Order of two Bloch levels at M in a hexagonal lattice with space group P6₃cm

A particle in the infinite continuum has H = −∇² + V, with

V = 0.2 C₁ + 0.3 C₂
C₁ = [cos x + cos y + cos(x − y)] sin 2z
C₂ = [sin(2x − y) − sin(x − 2y) − sin(x + y)] cos z

The coordinates are the phases bᵢ·r of the cell's reciprocal basis, so ∇² = ∂x² + ∂x∂y + ∂y² + 0.5∂z², with energies in units of ħ²b₁²/2m. Reciprocal vectors G = (h, j, l) have integer entries, and |G|² = h² + hj + j² + 0.5l².

At Bloch vector k = (1/2, 0, 0), sector A is even under (x, y, z) → (−x, −x + y, z) and (−x, −y, z + π). Sector B is odd under (−x, −x + y, z) and (−x, −y, z + π). Bound their lowest levels, E_A and E_B, and Δ = E_B − E_A.

Bounds are rounded outwards (lower ones down, upper ones up), and each term in a sum's upper bound is rounded up. Percentages and bounds on Δ come from the printed numbers.

Term by term V ≥ −(0.2×3 + 0.3×3) = −1.5, and subdividing the cell proves V ≥ v = −0.78.

Sector A has symmetrized waves of kinetic energy 0.25, 0.75, 1.25, …, of which eight are needed.

function | kinetic energy t | mean square
f₁ = cos(x/2) | 0.25 | 1/2
f₂ = sin(3x/2 − y) cos z − sin(x/2 + y) cos z | 2.25 | 1/2
f₃ = cos(x/2) sin 2z | 2.25 | 1/4
f₄ = cos(x/2 − y) sin 2z | 2.75 | 1/4
f₅ = cos(3x/2 − y) sin 2z + cos(x/2 + y) sin 2z | 3.75 | 1/2
f₆ = sin(3x/2 − 2y) cos z + sin(x/2 − 2y) cos z | 3.75 | 1/2
f₇ = cos(3x/2) sin 2z | 4.25 | 1/4
f₈ = sin(5x/2 − y) cos z − sin(3x/2 + y) cos z | 5.25 | 1/2

C₁f₁ = (1/2) f₃ + f₄ + (1/2) f₅ + (1/2) f₇
C₂f₁ = (1/2) f₂ − (1/2) f₆ + (1/2) f₈
Vf₁ = 0.15 f₂ + 0.1 f₃ + 0.2 f₄ + 0.1 f₅ − 0.15 f₆ + 0.1 f₇ + 0.15 f₈

So f₁ has energy θ = 0.25, and squared couplings (after normalization) w₂ = 0.15² = 0.0225, w₃ = 0.1²/2 = 0.005, w₄ = 0.2²/2 = 0.02, w₅ = 0.1² = 0.01, w₆ = 0.15² = 0.0225, w₇ = 0.1²/2 = 0.005 and w₈ = 0.15² = 0.0225. Orthogonal to f₁, H ≥ t + v ≥ 0.75 − 0.78 = −0.03. By the Schur complement, any E below −0.03 with Σ w/(t + v − E) ≤ θ − E is a lower bound. At E = −0.04 the sum is 0.0275/1.51 + 0.02/2.01 + 0.0325/3.01 + 0.005/3.51 + 0.0225/4.51 ≤ 0.019 + 0.010 + 0.011 + 0.002 + 0.005 = 0.047, and θ − E = 0.29, so E_A ≥ −0.04. Temple's inequality gives nothing from f₁, since −0.03, the bound on the sector's second level, doesn't exceed θ. V averages 0 in f₂, so f₁ + u f₂ has energy (0.25 + 0.3 u + 2.25 u²)/(1 + u²), and u = −0.075 gives E_A ≤ 0.24.

Sector B starts at t = 0.25, 1.75, 2.25, …, of which seven are needed.

function | t | mean square
g₁ = sin(x/2) | 0.25 | 1/2
g₂ = cos(3x/2 − y) cos z − cos(x/2 + y) cos z | 2.25 | 1/2
g₃ = sin(x/2) sin 2z | 2.25 | 1/4
g₄ = sin(3x/2 − y) sin 2z + sin(x/2 + y) sin 2z | 3.75 | 1/2
g₅ = cos(3x/2 − 2y) cos z − cos(x/2 − 2y) cos z | 3.75 | 1/2
g₆ = sin(3x/2) sin 2z | 4.25 | 1/4
g₇ = cos(5x/2 − y) cos z − cos(3x/2 + y) cos z | 5.25 | 1/2

C₁g₁ = −(1/2) g₃ + (1/2) g₄ + (1/2) g₆
C₂g₁ = (1/2) g₂ + (1/2) g₅ − (1/2) g₇
Vg₁ = 0.15 g₂ − 0.1 g₃ + 0.1 g₄ + 0.15 g₅ + 0.1 g₆ − 0.15 g₇

Here θ = 0.25, and w₂ = 0.15² = 0.0225, w₃ = 0.1²/2 = 0.005, w₄ = 0.1² = 0.01, w₅ = 0.15² = 0.0225, w₆ = 0.1²/2 = 0.005 and w₇ = 0.15² = 0.0225. E must stay below 1.75 − 0.78 = 0.97. At E = 0.209 the sum is 0.0275/1.261 + 0.0325/2.761 + 0.005/3.261 + 0.0225/4.261 ≤ 0.0219 + 0.0118 + 0.0016 + 0.0053 = 0.0406, and θ − E = 0.041, so E_B ≥ 0.209. Temple's inequality, with variance Σw = 0.0875, gives 0.25 − 0.0875/0.72 ≥ 0.128. V averages 0 in g₂, so g₁ + u g₂ has energy (0.25 + 0.3 u + 2.25 u²)/(1 + u²), and u = −0.075 gives E_B ≤ 0.239.

So far −0.031 ≤ Δ ≤ 0.279, which leaves the order open. Now let P project on a sector's n functions of least kinetic energy, listed above or not. Ritz's upper bound ignores the rest. Schur's lower bound keeps the couplings to them, but lowers V to −0.78 among them. Aronszajn's lowers W = V + 0.78 ≥ 0 to WP(PWP)⁻¹PW, and also bounds the second level, which Temple's inequality needs.

sector | n | Ritz (upper) | Schur | Aronszajn | Temple | (upper − best lower)/splitting | time
A | 1 | 0.25 | −0.04 | −0.04 | no bound | 3679% | 4 ms
A | 4 | 0.250 | 0.198 | 0.201 | 0.005 | 622% | 5 ms
A | 10 | 0.237 | 0.206 | 0.207 | 0.062 | 381% | 6 ms
A | 27 | 0.21342 | 0.21323 | 0.21324 | 0.21069 | 2.3% | 9 ms
A | 64 | 0.213285 | 0.213251 | 0.213251 | 0.212556 | 0.43% | 19 ms
A | 141 | 0.21325361 | 0.21325356 | 0.21325356 | 0.21325199 | 0.00063% | 61 ms
B | 1 | 0.250 | 0.209 | 0.211 | 0.128 | 495% | 4 ms
B | 7 | 0.237 | 0.217 | 0.218 | 0.194 | 241% | 5 ms
B | 20 | 0.22125 | 0.22112 | 0.22112 | 0.22060 | 1.6% | 7 ms
B | 50 | 0.221158 | 0.221133 | 0.221133 | 0.220976 | 0.32% | 15 ms
B | 115 | 0.22113512 | 0.22113508 | 0.22113508 | 0.22113467 | 0.00051% | 44 ms

Hence 0.00788147 ≤ Δ ≤ 0.00788156, and A is lower. The table's percentages take the splitting as 0.007881515. Among all the levels at this k (uncertified), E_A is band 1 and E_B is band 2.

First-order perturbation theory gives Δ = 0, missing the splitting. Second order gives 0.25 − 0.0275/2 − 0.02/2.5 − 0.0325/3.5 − 0.005/4 − 0.0225/5 ≈ 0.213214 for A, which is provably too low, by about 0.50% of |Δ|. For B it gives 0.25 − 0.0275/2 − 0.0325/3.5 − 0.005/4 − 0.0225/5 ≈ 0.221214, which is provably too high, by about 1.0% of |Δ|.

Against E_A ≈ 0.21325, at n = 10 the Ritz value, 0.23622, is 0.02297 too high and the Schur bound, 0.20619, is 0.00706 too low. The omitted part of the state has mean kinetic energy 3.5 and mean potential −0.03 (uncertified), where the bound assumes −0.78. Giving every omitted function the least of their kinetic energies, 2.75, makes the Schur bound 0.19071, which multiplies its error by 3.2. Using the floor −1.5 instead makes the Schur bound 0.19301, which multiplies its error by 2.9.